Certified bond orders and charges of thiazole in the Hubbard model

The molecule is C₃H₃NS, with the SMILES c1cscn1. Its five heavy atoms, numbered in that order, have one π orbital each, and the five bonds are 1–2–3–4–5 and 1–5. The Hamiltonian is H = −t Σ hᵢⱼ + Σ εᵢnᵢ + U Σ nᵢ↑nᵢ↓, where hᵢⱼ = Σσ (c†ᵢσ cⱼσ + h.c.) hops along a bond. Here t = 1 and U = 1.5, so energies are in units of t. The site energy εᵢ is −1.75 on sulfur 3, −0.5 on nitrogen 5, and 0 elsewhere.

Consider the lowest state of this finite lattice model with six π electrons and total spin S = Sᶻ = 0, or the equal mixture if there are several. We bound its expectation values of 12 local operators X, such as h₁₂, n₃, n₄↑n₄↓ and S₁·S₂. A bond's order is ⟨hᵢⱼ⟩/2.

Bounds are rounded outwards (lower ones down, upper ones up). Ratios and percentages come from the printed numbers.

The Hückel levels are −2.729, −1.425, −0.673, 1.105 and 1.471, so six free electrons close a shell below a gap of 1.778. Atom by atom, the frontier orbitals are (0.49, 0.62, −0.07, −0.54, −0.29) at −0.673 and (0.13, −0.49, 0.41, −0.68, 0.34) at 1.105. A numerical eigenvector of spin 0 over 100 determinants shows that the lowest singlet has ⟨H⟩ ≤ −7.0058, against −6.8486 for the best determinant found, a correlation energy of 0.1572. So that singlet's ⟨X⟩ lies between the least and greatest values over all moments that obey its ceiling on ⟨H⟩, make ⟨A†B⟩ a positive semidefinite matrix, and have ⟨A†Z⟩ = 0 for Z = Σnᵢ − 6 and the total Sᶻ and S⁺. They are also invariant under spin rotations. A and B run over 1, cᵢσ, nᵢ, nᵢ↑nᵢ↓, cᵢ↑cᵢ↓ and the spins Sᵢ and the families below, together with adjoints, spin-rotated images and i ↔ j.

level | added | moments | ⟨H⟩ ≥ | room under the ceiling | room/correlation energy | seconds for all X
1 | nᵢ↓cᵢ↑ on the 5 atoms | 110 | −7.0687 | 0.0629 | 40% | 1
2 | Sᶻᵢcⱼ↑ + S⁻ᵢcⱼ↓ on the 5 bonds; Sᶻᵢcₖ↑ + S⁻ᵢcₖ↓ on the 5 pairs i, k two bonds apart | 320 | −7.0123 | 0.0065 | 4.1% | 3.8
3 | c†ᵢσ cⱼσ′ and cᵢσ cⱼσ′ on the 5 bonds; nᵢcⱼ↑ on the 5 bonds; c†ⱼ↓cᵢ↑cᵢ↓ on the 5 bonds | 710 | −7.0067 | 0.0009 | 0.57% | 17
4 | stationarity conditions, ⟨[H, A†B]⟩ = 0, true of any eigenstate, for A and B of the form cᵢ↑ or nᵢ↓cᵢ↑ | 710 | −7.0067 | 0.0009 | 0.57% | 20

Each end of each interval on ⟨X⟩ has its own verified certificate.

X | free electrons | level 1 | level 2 | level 3 | level 4 | trial state
h₁₂ | 1.571 | [1.18, 1.65] | [1.401, 1.540] | [1.4512, 1.5024] | [1.4744, 1.4795] | 1.4779
h₁₅ | 1.094 | [0.87, 1.40] | [1.035, 1.204] | [1.0872, 1.1501] | [1.1166, 1.1218] | 1.1189
h₂₃ | 0.928 | [0.74, 1.24] | [0.917, 1.074] | [0.9661, 1.0242] | [0.9931, 0.9972] | 0.9953
h₃₄ | 1.035 | [0.79, 1.29] | [0.986, 1.141] | [1.0357, 1.0933] | [1.0626, 1.0662] | 1.0648
h₄₅ | 1.470 | [1.13, 1.60] | [1.340, 1.483] | [1.3901, 1.4428] | [1.4143, 1.4188] | 1.4173
h₁₂ − h₂₃ | 0.643 | [0.01, 0.85] | [0.34, 0.61] | [0.4332, 0.5303] | [0.4788, 0.4847] | 0.4826
n₃ | 1.657 | [1.43, 1.74] | [1.539, 1.637] | [1.5713, 1.6078] | [1.5882, 1.5915] | 1.5898
n₄ | 0.918 | [0.83, 1.21] | [0.948, 1.069] | [0.9854, 1.0303] | [1.0069, 1.0086] | 1.0077
n₃↑n₃↓ | 0.687 | [0.47, 0.75] | [0.573, 0.660] | [0.6021, 0.6342] | [0.6168, 0.6203] | 0.6185
n₄↑n₄↓ | 0.211 | [0.08, 0.32] | [0.167, 0.238] | [0.1902, 0.2165] | [0.2023, 0.2041] | 0.2034
S₁·S₂ | −0.231 | [−0.55, 0.55] | [−0.316, −0.248] | [−0.2947, −0.2700] | [−0.2845, −0.2800] | −0.2822
S₂·S₃ | −0.081 | [−0.43, 0.43] | [−0.135, −0.085] | [−0.1170, −0.0989] | [−0.1099, −0.1057] | −0.1078

Level 1 proves that bond 1–2 has a higher order than 2–3. Level 2 proves that the interaction lowers ⟨S₁·S₂⟩. Subtracting level 4's intervals of h₁₂ and h₂₃ would give [0.4772, 0.4864], 1.56 times as wide as bounding the difference itself. Stationarity narrows the intervals by 77% for S₂·S₃ up to 96% for n₄.

A worse trial state raises the ceiling. At level 3 the interval for h₂₃ then grows like this:

ceiling raised by | room | interval | width/√room
0 | 0.0009 | [0.9661, 1.0242] | 1.9
0.0009 | 0.0018 | [0.9539, 1.0362] | 1.9
0.003 | 0.0039 | [0.9342, 1.0554] | 1.9
0.01 | 0.0109 | [0.8927, 1.0954] | 1.9

From the first row to the third, the width goes as the room to the power 0.50, near the ½ expected if the least energy at fixed ⟨X⟩ is quadratic in ⟨X⟩.